Effective mass along ∇x from the ground state's density, in a square lattice with plane group p4

In the infinite continuum, H = −∇² + (∇²√ρ)/√ρ has ground state √ρ, where

ρ = 1 + 0.5 C₁ − 0.35 C₂ − 0.2 C₃
C₁ = cos x cos y
C₂ = cos(2x + y) + cos(x − 2y)
C₃ = cos(2x − y) + cos(x + 2y)

For small k along ∇x the lowest band is φ|k|². Bound φ = m/m*, which is also a mean-field condensate's superfluid fraction at this density.

Bounds are rounded outwards (lower ones down, upper ones up). Percentages come from the printed numbers.

For periodic u, the state √ρ exp(iκ(x + u)) has energy κ²J, where J = ⟨ρ|∇(x + u)|²⟩ is a mean over the cell. The best u is exact to order κ², so φ = min J. Subdivision and a term-by-term estimate prove 0.15 ≤ ρ ≤ 2.6, so φ ≥ 0.15. By Cauchy–Schwarz, any conserved current also gives a lower bound. A uniform one gives φ ≥ 1/⟨1/ρ⟩ ≥ 0.72, and straight streamlines (Leggett) the mean of each line's harmonic mean, φ ≥ 0.75. At fixed x, ρ averages to 1, so no u(x) improves on φ ≤ 1.

Any u has a residual r = ∇·ρ∇(x + u), and correcting it would lower J by exactly ⟨r (−∇·ρ∇)⁻¹ r⟩. Replacing ρ there by its extremes puts the minimum between J − R/0.15 and J − R/2.6, where R = ⟨r (−∇²)⁻¹ r⟩. These 27 waves are needed, with −∇²f = tf:

wave | t | mean square
f₁ = sin(x + y) | 2 | 1/2
f₂ = sin(x − y) | 2 | 1/2
f₃ = sin(2x + y) | 5 | 1/2
f₄ = sin(2x − y) | 5 | 1/2
f₅ = sin(x + 2y) | 5 | 1/2
f₆ = sin(x − 2y) | 5 | 1/2
f₇ = sin x | 1 | 1/2
f₈ = sin y | 1 | 1/2
f₉ = sin 2x | 4 | 1/2
f₁₀ = sin 2y | 4 | 1/2
f₁₁ = sin(2x + 2y) | 8 | 1/2
f₁₂ = sin(2x − 2y) | 8 | 1/2
f₁₃ = sin 3x | 9 | 1/2
f₁₄ = sin 3y | 9 | 1/2
f₁₅ = sin(3x + y) | 10 | 1/2
f₁₆ = sin(3x − y) | 10 | 1/2
f₁₇ = sin(x + 3y) | 10 | 1/2
f₁₈ = sin(x − 3y) | 10 | 1/2
f₁₉ = sin(3x + 2y) | 13 | 1/2
f₂₀ = sin(3x − 2y) | 13 | 1/2
f₂₁ = sin(2x + 3y) | 13 | 1/2
f₂₂ = sin(2x − 3y) | 13 | 1/2
f₂₃ = sin 4x | 16 | 1/2
f₂₄ = sin(3x + 3y) | 18 | 1/2
f₂₅ = sin(3x − 3y) | 18 | 1/2
f₂₆ = sin(4x + 2y) | 20 | 1/2
f₂₇ = sin(4x − 2y) | 20 | 1/2

∇x·∇C₁ = −0.5 f₁ − 0.5 f₂, ∇x·∇C₂ = −2 f₃ − f₆ and ∇x·∇C₃ = −2 f₄ − f₅. So u = 0 has r = −0.25 f₁ − 0.25 f₂ + 0.7 f₃ + 0.4 f₄ + 0.2 f₅ + 0.35 f₆ and R = 0.25²×(1/2)/2 + 0.25²×(1/2)/2 + 0.7²×(1/2)/5 + 0.4²×(1/2)/5 + 0.2²×(1/2)/5 + 0.35²×(1/2)/5 ≈ 0.1125, giving 0.25 ≤ φ ≤ 0.96, which gains nothing from below. Next vary u in f₁, f₂, f₃ and f₄.

−∇·(C₁∇f₁) = (1/2) f₉ + (1/2) f₁₀ + f₁₁
−∇·(C₂∇f₁) = (1/2) f₄ + (1/2) f₇ + (3/2) f₁₄ + (5/2) f₁₉
−∇·(C₃∇f₁) = −(1/2) f₆ + (1/2) f₈ + (3/2) f₁₃ + (5/2) f₂₁
−∇·(C₁∇f₂) = (1/2) f₉ − (1/2) f₁₀ + f₁₂
−∇·(C₂∇f₂) = −(1/2) f₅ − (1/2) f₈ + (3/2) f₁₃ + (5/2) f₂₂
−∇·(C₃∇f₂) = (1/2) f₃ + (1/2) f₇ − (3/2) f₁₄ + (5/2) f₂₀
−∇·(C₁∇f₃) = f₅ + (1/2) f₇ + (3/2) f₁₃ + 2 f₁₉
−∇·(C₂∇f₃) = (5/2) f₁₆ + (5/2) f₁₇ + 5 f₂₆
−∇·(C₃∇f₃) = (1/2) f₂ + f₁₀ + 4 f₂₃ + (9/2) f₂₄
−∇·(C₁∇f₄) = f₆ + (1/2) f₇ + (3/2) f₁₃ + 2 f₂₀
−∇·(C₂∇f₄) = (1/2) f₁ − f₁₀ + 4 f₂₃ + (9/2) f₂₅
−∇·(C₃∇f₄) = (5/2) f₁₅ + (5/2) f₁₈ + 5 f₂₇

With coefficients c₁, c₂, c₃ and c₄, J = 1 + 0.25 c₁ + 0.25 c₂ − 0.7 c₃ − 0.4 c₄ + c₁² − 0.175 c₁c₄ + c₂² − 0.1 c₂c₃ + 2.5 c₃² + 2.5 c₄². Near its minimum, u = −0.12 f₁ − 0.12 f₂ + 0.14 f₃ + 0.08 f₄ has J ≈ 0.907 and
r = 0.004 f₁ + 0.004 f₂ − 0.012 f₃ − 0.021 f₄ + 0.151 f₅ + 0.322 f₆ − 0.088 f₇ + 0.009 f₈ + 0.06 f₉ + 0.06 f₁₁ + 0.06 f₁₂ − 0.264 f₁₃ − 0.027 f₁₄ + 0.04 f₁₅ + 0.1225 f₁₆ + 0.1225 f₁₇ + 0.04 f₁₈ − 0.245 f₁₉ − 0.14 f₂₀ − 0.06 f₂₁ − 0.105 f₂₂ + 0.224 f₂₃ + 0.126 f₂₄ + 0.126 f₂₅ + 0.245 f₂₆ + 0.08 f₂₇.
Then R ≈ 0.0308 (its largest parts being 34% from f₆, 13% from f₁₃ and 13% from f₇), so 0.70 ≤ φ ≤ 0.90. The best u has the symmetry of ∇x·∇ρ, and all such waves up to a cutoff give:

symmetrized waves in u | J ≤ | φ ≥ | φ ≤ | width/(1 − φ) | time
10 with t ≤ 5 | 0.890 | 0.790 | 0.884 | 73% | 0.9 ms
22 with t ≤ 13 | 0.880 | 0.841 | 0.878 | 29% | 0.9 ms
50 with t ≤ 32 | 0.8725 | 0.8671 | 0.8722 | 4.0% | 2 ms
112 with t ≤ 72 | 0.87138 | 0.87092 | 0.87135 | 0.33% | 2 ms
248 with t ≤ 157 | 0.871259 | 0.871245 | 0.871258 | 0.010% | 4 ms
422 with t ≤ 265 | 0.87125506 | 0.87125449 | 0.87125503 | 0.00042% | 10 ms

So 1.14776955 ≤ m*/m ≤ 1.14777027. Second order in ρ − 1 gives 1 − 0.1125, which is provably too high, by about 13% of 1 − φ.

Changing the modulation gives:

ρ | second order | certified φ
1 + 0.25 C₁ − 0.175 C₂ − 0.1 C₃ | 0.972 | [0.971, 0.972]
1 − 0.25 C₁ + 0.175 C₂ + 0.1 C₃ | 0.972 | [0.968, 0.969]
1 + 0.5 C₁ − 0.2 C₃ | 0.949 | [0.944, 0.945]
1 + 0.5 C₁ − 0.35 C₂ | 0.908 | [0.889, 0.890]